Six quantum particles joined as a network of 6 bonds: bounds from springs

Six distinguishable particles of mass 1, except that numbers 2 and 3 have mass 4, move in the three-dimensional continuum at zero total momentum. They are bonded along 15, 16, 23, 24, 34, 45, and H = Σpᵢ²/2mᵢ + Σ_bonds v(r), with ħ = 1. Bound the ground-state energy E for v = ln r and v = r⁴.

Bounds are rounded outwards (lower ones down, upper ones up), and the constants in their formulas in the safe direction. Percentages come from the printed numbers.

If the kinetic energy is at least Σap², with each p conjugate to its bond, then E is at least the sum of the lowest levels e(a) of ap² + v. The naive split divides each particle's 1/2m equally among its bonds. Any springs kr²/2 on the bonds give a split that wastes nothing: if their ground state has ⟨r²⟩ = (3/2)D on a bond, then a = kD²/2 and p = Σₗ⟨rₗ·r⟩pₗ/⟨r²⟩ (optimized Hall–Post). In the tables D, a and e are rounded down in turn, and sums count each bond of a row. For k = 1 the normal modes' z = ω² solve (4z − 3)(4z⁴ − 33z³ + 86z² − 74z + 12) = 0, and are 0.2089, 0.7500, 1.296, 2.828, 3.917, so Σω = ΣD ≈ 6.122.
bonds | naive a | D | a
15 | 1/4 + 1/4 = 1/2 | 1.28578 | 0.82661
16 | 1/4 + 1/2 = 3/4 | 1.35694 | 0.92064
23 | 1/16 + 1/16 = 1/8 | 0.57735 | 0.16666
24, 34 | 1/16 + 1/6 = 11/48 | 0.83894 | 0.35191
45 | 1/6 + 1/4 = 5/12 | 1.22444 | 0.74962

For v = ln r, scaling gives e(a) ≥ 1.04433 + (ln a)/2. The best springs obey k ∝ 1/D, solved by iteration (0.05 s) and rounded.
bond | naive e | e at k = 1 | tuned k | D | a | e
15 | 0.6977 | 0.9491 | 0.24 | 2.61043 | 0.81772 | 0.9437
16 | 0.9004 | 1.0029 | 0.21 | 2.94845 | 0.91280 | 0.9987
23 | 0.0046 | 0.1484 | 1 | 0.62500 | 0.19531 | 0.2277
24 (×2) | 0.3076 | 0.5221 | 0.56 | 1.11160 | 0.34598 | 0.5136
45 | 0.6065 | 0.9002 | 0.28 | 2.24594 | 0.70619 | 0.8703
Summing over bonds gives E ≥ 2.8244 (naive), 4.0448 (k = 1) and 4.0676 (tuned k). Parabolas α + 1.14 kr²/2 that touch v lie above it, so envelope theory gives Σα + (3/2)Σω ≤ −0.6829 + 5.6169 × √1.14, and E ≤ 5.3144. A Gaussian with variances sD has ⟨H⟩ ≤ 1.4043/s + 3 ln s + 3.4847, so E ≤ 4.2075 at s = 0.468. Write it as exp(−ρ²/4s). Any function of this hyperradius ρ sees at most −0.37448∇² + 6 ln ρ − 4.4350 in 15 dimensions, the operator that reproduces those terms, so E ≤ 4.1746. A sum of 50 Gaussians reaches 4.1013 (14 s).
Thus 4.0676 ≤ E ≤ 4.1013. Relative to ⟨T⟩ = 3, the three splits fall short by 43%, 1.9% and 1.1%, and the envelope misses by 40%. Tuning the springs closes 40% of the gap left at k = 1.

For v = r⁴, scaling gives e(a) ≥ 3.79967 a^(2/3). The best springs obey k ∝ D, solved by iteration (0.05 s) and rounded.
bond | naive e | e at k = 1 | tuned k | D | a | e
15 | 2.393 | 3.3466 | 0.96 | 1.31350 | 0.82813 | 3.3507
16 | 3.136 | 3.5958 | 1 | 1.35857 | 0.92285 | 3.6016
23 | 0.949 | 1.1507 | 0.55 | 0.73922 | 0.15027 | 1.0739
24 (×2) | 1.422 | 1.8939 | 0.73 | 0.98724 | 0.35574 | 1.9076
45 | 2.119 | 3.1354 | 0.94 | 1.27742 | 0.76694 | 3.1836
Summing over bonds gives E ≥ 11.441 (naive), 15.0163 (k = 1) and 15.0250 (tuned k). Parabolas α + 4.05 kr²/2 that touch v lie below it, so envelope theory gives Σα + (3/2)Σω ≥ −4.279 + 8.502 × √4.05, and E ≥ 12.830. A Gaussian with variances sD has ⟨H⟩ ≤ 2.1256/s + 115.48 s², so E ≤ 15.215 at s = 0.21. Functions of its hyperradius see at most −0.56683∇² + 0.45287 ρ⁴ in 15 dimensions, so E ≤ 15.156. A sum of 50 Gaussians reaches 15.058 (2.0 s).
Thus 15.0250 ≤ E ≤ 15.058. Relative to the best upper bound, the three splits fall short by 24%, 0.28% and 0.22%, and the envelope misses by 15%. Tuning the springs closes 21% of the gap left at k = 1.